A Delsarte–Yudin test of the axes through the 2-element subsets of 12 objects as a ground state of 1/r⁴ on ℝP¹⁰

N = 66 undirected axes in ℝ¹¹ act as classical particles. Two at an angle θ have the distance r = sin θ. The energy E sums 1/r⁴ over all 2145 pairs, and E₀ is its minimum. The candidate is the axes through the vectors in ℝ¹² with 2 entries 10 and 10 entries −2, normalized, in the hyperplane of zero sum.

Bounds are rounded outwards (lower ones down, upper ones up). Unlike other decimals, differences from a bound (also as percentages) use its printed value.

Each has squared length 240. Moving j of the positive entries, in C(2, j) C(10, j) ways, lowers the dot product by 144j, so the inner product of the unit vectors is 1 − (3/5)j. For axes these inner products are squared.

With t = cos²θ, a pair has f(t) = 1/(1 − t)². The zonal polynomials of ℝP¹⁰ are P₁ = (11t − 1)/10, P₂ = (65t² − 26t + 1)/40, P₃ = (323t³ − 255t² + 45t − 1)/112, … Decimals are calculated from unrounded values, and then rounded.
t | partners n | f | P₁ | P₂ | P₃
1/25 | 45 | 625/576 | −7/125 | 1/625 | 403/109375
4/25 | 20 | 625/441 | 19/250 | −187/5000 | 2221/250000
So E/N = ½ Σ n f = 2178125/56448. The candidate's structure factors S_k = 1 + Σ n P_k are S₁ = 0, S₂ = 81/250, S₃ = 23511/17500, so it's a 1-design. Any configuration's S_k are sums of squares, and for h = Σ c_k P_k,
2E/N = 66c₀ − h(1) + Σ n (f − h) + Σ_(k≥1) c_k S_k.
A bound needs h ≤ f and c₁, c₂, … ≥ 0.

Interpolating f at its own 1/25, 1/25, 4/25, 4/25 gives Newton coefficients 625/576, 15625/6912, 4.22894, 6.86516, and h = 1.28555 + 3.87739 P₁ + 4.9238 P₂ + 2.38049 P₃. It proves E₀/N ≥ 36.189, and misses the candidate by (c₂S₂ + c₃S₃)/2 ≈ 2.40.

With S₁ = 0 the 65 partners have the mean t = 1/13, so Jensen's inequality suggests a tangent there. At t = 1/13, f = 169/144 and f′ = 2197/864, so the tangent is h = 2873/2376 + (10985/4752) P₁. The slack f − h = (169/864)(t − 1/13)²(19 − 13t)/(1 − t)² is nonnegative on [0, 1). Hence E₀/N ≥ (66c₀ − h(1))/2 = (66 × 2873/2376 − 169/48)/2, and
38.142 ≤ E₀/N ≤ 38.587.

These bounds differ by 0.445, which is 11% of the 4.07 saved over random positions. Of the slack, 27.1% comes from t = 1/25 and 72.9% from t = 4/25. The candidate is not a ground state: numerical descent reaches a verified E/N ≤ 38.297, which is below the candidate's E/N by 0.289, or 65% of the gap. So 38.142 ≤ E₀/N ≤ 38.297.